Building Bazley's bound for ¹Σ⁺, ³Σ⁺ and ³Π in two electrons on charges 2 and 1/2 at R = 3 bohr

Two electrons move in the continuum around fixed point charges: X(1) and X(2) are a distance R apart, where R = 3. In atomic units Ĥ = h₁ + h₂ + 1/r₁₂, with h = −∇²/2 − 2/r_X(1) − (1/2)/r_X(2). Energies omit the Coulomb energy among the centres, 1/3 ≈ 0.333. The point group is C∞v, of whose rotations about the z axis only multiples of 45° are used to sort the states. In each of the sectors ¹Σ⁺ (totally symmetric), ³Σ⁺ and ³Π (transforming like x), the levels are E₀ ≤ E₁ ≤ …, with each multiplet counted once. Which configurations carry the lower bound on E₀?

Bounds are rounded outwards (lower ones down, upper ones up). Gaps and percentages come from the printed numbers.

The states of h below −0.158 are counted by the eigenvalues above 1 of its Birman–Schwinger kernel. Expanding that in 1300 Sturmians, with a bound on the rest, shows that eigenvalue number 31 is at most 0.93, so there are only 30: 10×σ + 6×π + 3×δ + φ. Gaussian orbitals |i⟩ approximate those, and 6×σ + 3×π + δ more, marked °, allow for correlation. Bounds on their residuals prove h ≥ Σ eᵢ|i⟩⟨i| − 0.158(1 − P), where P projects on all 44. These are the main ones used below, with their radius about the centre of charge, their mean inverse distance from each kind of centre (which shows where they sit) and their e:

orbital | √⟨r²⟩ | ⟨1/r_X(1)⟩ | ⟨1/r_X(2)⟩ | e
1σ | 1.04 | 2.00 | 0.34 | −2.1676
2σ | 2.48 | 0.49 | 0.65 | −0.7736
1π | 2.63 | 0.52 | 0.30 | −0.6461
3σ | 3.25 | 0.52 | 0.22 | −0.6087
4σ | 4.0 | 0.34 | 0.44 | −0.4031
2π | 4.6 | 0.27 | 0.29 | −0.3496
5σ | 5.6 | 0.24 | 0.27 | −0.3401
3π | 6.0 | 0.24 | 0.18 | −0.3055
6σ | 6.8 | 0.24 | 0.14 | −0.2897
4π | 7.5 | 0.16 | 0.17 | −0.1995
11σ° | 5.8 | 0.38 | 0.41 | −0.0871
7π° | 6.0 | 0.39 | 0.22 | −0.0487
12σ° | 5.7 | 0.45 | 0.37 | −0.0259
9π° | 1.7 | 1.41 | 0.33 | 0.9712
15σ° | 1.7 | 1.50 | 0.39 | 1.0541
16σ° | 1.5 | 3.32 | 0.33 | 1.7115

Without repulsion a configuration has its bare energy, the sum of its e. A state with an electron outside P is only known to lie above −2.1676 − 0.158 = −2.3256, a ceiling on every bound from these orbitals. Bazley's projection restores part of the repulsion: by Cauchy–Schwarz, 1/r₁₂ is at least the operator that is (Q r₁₂ Q)⁻¹ on a set Q of configurations and 0 elsewhere, so that replacement lowers every level. A bound is set either by an eigenvalue of the matrix inside Q or by something left outside. Q starts from the lowest configuration. Each later step adds the lowest one outside if that holds the bound down, and otherwise the one that gains most at that step. The first few give a certificate: with their bare energies D on a diagonal and a rounded matrix M ≥ Q r₁₂ Q, completing squares in D + M⁻¹ − x leaves as many negative ones as there are eigenvalues below x. That is done with the exact M⁻¹ and shown rounded, without terms under 0.0005, and rounding M and x can leave it a little below the table's row for the same configurations. The conclusions use each table's last row, and not these short certificates.

¹Σ⁺ has 16·17/2 (σ⊗σ) + 9·10/2 (π⊗π) + 4·5/2 (δ⊗δ) + 1·2/2 (φ⊗φ) = 192 configurations. From above, 128 correlated Gaussians give −3.2396, which leaves 1.0956 to recover from bare (1σ)².

added to Q | its bare energy | bound set by | E₀ ≥ | recovered
(1σ)² | −2.1676 − 2.1676 = −4.3352 | Q's matrix | −3.4216 | 83.4%
1σ 16σ° | −2.1676 + 1.7115 = −0.4561 | Q's matrix | −3.4035 | 85.0%
1σ 3σ | −2.1676 − 0.6087 = −2.7763 | Q's matrix | −3.3875 | 86.5%
1σ 12σ° | −2.1676 − 0.0259 = −2.1935 | Q's matrix | −3.3798 | 87.2%
1σ 2σ | −2.1676 − 0.7736 = −2.9412 | Q's matrix | −3.3725 | 87.9%
1σ 6σ | −2.1676 − 0.2897 = −2.4573 | Q's matrix | −3.3667 | 88.4%
(9π°)² | 0.9712 + 0.9712 = 1.9424 | Q's matrix | −3.3619 | 88.8%
all 192 |  | Q's matrix | −3.2861 | 95.8%

For the first three, with x = −3.389:

rows of M | rows of M⁻¹, to four decimals | diagonal of D + M⁻¹ − x
1.095  −0.182  −0.260 | 0.9636  0.1599  0.1003 | 0.0174
−0.182  1.217  −0.192 | 0.1599  0.8572  0.0735 | 3.7901
−0.260  −0.192  2.805 | 0.1003  0.0735  0.3708 | 0.9835

The quadratic form is about 3.790(v₂ + 0.042v₁ + 0.019v₃)² + 0.982(v₃ + 0.099v₁)² + 0.0011v₁². Outside Q nothing is below 1σ 2σ at −2.9412, so E₀ ≥ −3.389, against the table's −3.3875.

³Σ⁺ has 16·15/2 (σ⊗σ) + 9·8/2 (π⊗π) + 4·3/2 (δ⊗δ) = 162 configurations. From above, 256 correlated Gaussians give −2.5683, which leaves 0.3729 to recover from bare 1σ 2σ.

added to Q | its bare energy | bound set by | E₀ ≥ | recovered
1σ 2σ | −2.1676 − 0.7736 = −2.9412 | 1σ 3σ | −2.7763 | 44.2%
1σ 3σ | −2.1676 − 0.6087 = −2.7763 | Q's matrix | −2.5870 | 95.0%
1σ 5σ | −2.1676 − 0.3401 = −2.5077 | Q's matrix | −2.5848 | 95.6%
2σ 3σ | −0.7736 − 0.6087 = −1.3823 | Q's matrix | −2.5835 | 95.9%
2σ 15σ° | −0.7736 + 1.0541 = 0.2805 | Q's matrix | −2.5823 | 96.2%
1σ 11σ° | −2.1676 − 0.0871 = −2.2547 | Q's matrix | −2.5813 | 96.5%
1σ 12σ° | −2.1676 − 0.0259 = −2.1935 | Q's matrix | −2.5804 | 96.8%
all 162 |  | Q's matrix | −2.5701 | 99.5%

For the first three, with x = −2.587:

rows of M | rows of M⁻¹, to four decimals | diagonal of D + M⁻¹ − x
2.82  −0.17  −0.56 | 0.3630  0.0187  0.0366 | 0.0088
−0.17  2.89  0.21 | 0.0187  0.3480  −0.0115 | 0.1587
−0.56  0.21  5.44 | 0.0366  −0.0115  0.1880 | 0.2673

The quadratic form is about 0.267(v₃ + 0.137v₁ − 0.043v₂)² + 0.158(v₂ + 0.128v₁)² + 0.0012v₁². Outside Q nothing is below 1σ 4σ at −2.5707, so E₀ ≥ −2.587, against the table's −2.5848.

³Π has 16·9 (σ⊗π) + 9·4 (π⊗δ) + 4·1 (δ⊗φ) = 184 configurations. From above, 256 correlated Gaussians give −2.4204, which leaves 0.3933 to recover from bare 1σ 1π.

added to Q | its bare energy | bound set by | E₀ ≥ | recovered
1σ 1π | −2.1676 − 0.6461 = −2.8137 | 1σ 2π | −2.5172 | 75.4%
1σ 2π | −2.1676 − 0.3496 = −2.5172 | 1σ 3π | −2.4731 | 86.6%
1σ 3π | −2.1676 − 0.3055 = −2.4731 | Q's matrix | −2.4351 | 96.3%
1π 3σ | −0.6461 − 0.6087 = −1.2548 | Q's matrix | −2.4336 | 96.6%
1σ 7π° | −2.1676 − 0.0487 = −2.2163 | Q's matrix | −2.4324 | 96.9%
1σ 9π° | −2.1676 + 0.9712 = −1.1964 | Q's matrix | −2.4316 | 97.2%
3σ 9π° | −0.6087 + 0.9712 = 0.3625 | Q's matrix | −2.4312 | 97.3%
all 184 |  | Q's matrix | −2.4223 | 99.5%

For the first four, with x = −2.437:

rows of M | rows of M⁻¹, to four decimals | diagonal of D + M⁻¹ − x
2.62  −0.38  −0.69  −0.25 | 0.4009  0.0301  0.0477  0.0243 | 0.0242
−0.38  4.56  0.32  0.00 | 0.0301  0.2224  −0.0090  0.0019 | 0.1422
−0.69  0.32  5.58  0.03 | 0.0477  −0.0090  0.1856  0.0016 | 0.1495
−0.25  0.00  0.03  4.06 | 0.0243  0.0019  0.0016  0.2478 | 1.4300

The quadratic form is about 1.430(v₄ + 0.017v₁ + 0.001v₂ + 0.001v₃)² + 0.150(v₃ + 0.319v₁ − 0.061v₂)² + 0.142(v₂ + 0.232v₁)² + 0.0010v₁². Outside Q nothing is below 1σ 4π at −2.3671, so E₀ ≥ −2.437, against the table's −2.4336.

Taking out of the full Q every configuration with an orbital of one symmetry lowers the bounds by:

orbitals | ¹Σ⁺ | ³Σ⁺ | ³Π
σ | 1.0491 (to bare (1σ)²) | 0.3711 (to bare 1σ 2σ) | 0.3914 (to bare 1σ 1π)
π | 0.0306 | 0.0027 | 0.3914 (to bare 1σ 1π)
δ | 0.0005 | under 0.0001 | 0.0027
φ | under 0.0001 | unused | under 0.0001

The full bounds took 13 s. In the vector that attains each (uncertified), the slack comes from the projected repulsion and from replacing h by e. Those two parts reach from the unrounded bound up to that vector's own true energy, and so need not add up to the gap to the Gaussians' upper bound. That gap is also given relative to the ionization energy (the ion's ground energy, from a separate trial function, less this level's upper bound: −2.167 + 3.239 = 1.072 for ¹Σ⁺, −2.167 + 2.568 = 0.401 for ³Σ⁺, −2.167 + 2.420 = 0.253 for ³Π).

sector | leading weights | true − projected repulsion | ⟨h₁ + h₂⟩ − bare | gap
¹Σ⁺ | (1σ)² 0.942, 1σ 3σ 0.022, 1σ 2σ 0.017 | 0.9911 − 0.9400 = 0.0511 | 0.0038 | 0.0465 (4.3%)
³Σ⁺ | 1σ 2σ 0.896, 1σ 4σ 0.044, 1σ 5σ 0.033 | 0.3312 − 0.3302 = 0.0010 | 0.0017 | 0.0018 (0.45%)
³Π | 1σ 1π 0.780, 1σ 3π 0.145, 1σ 2π 0.065 | 0.3170 − 0.3157 = 0.0013 | 0.0013 | 0.0019 (0.75%)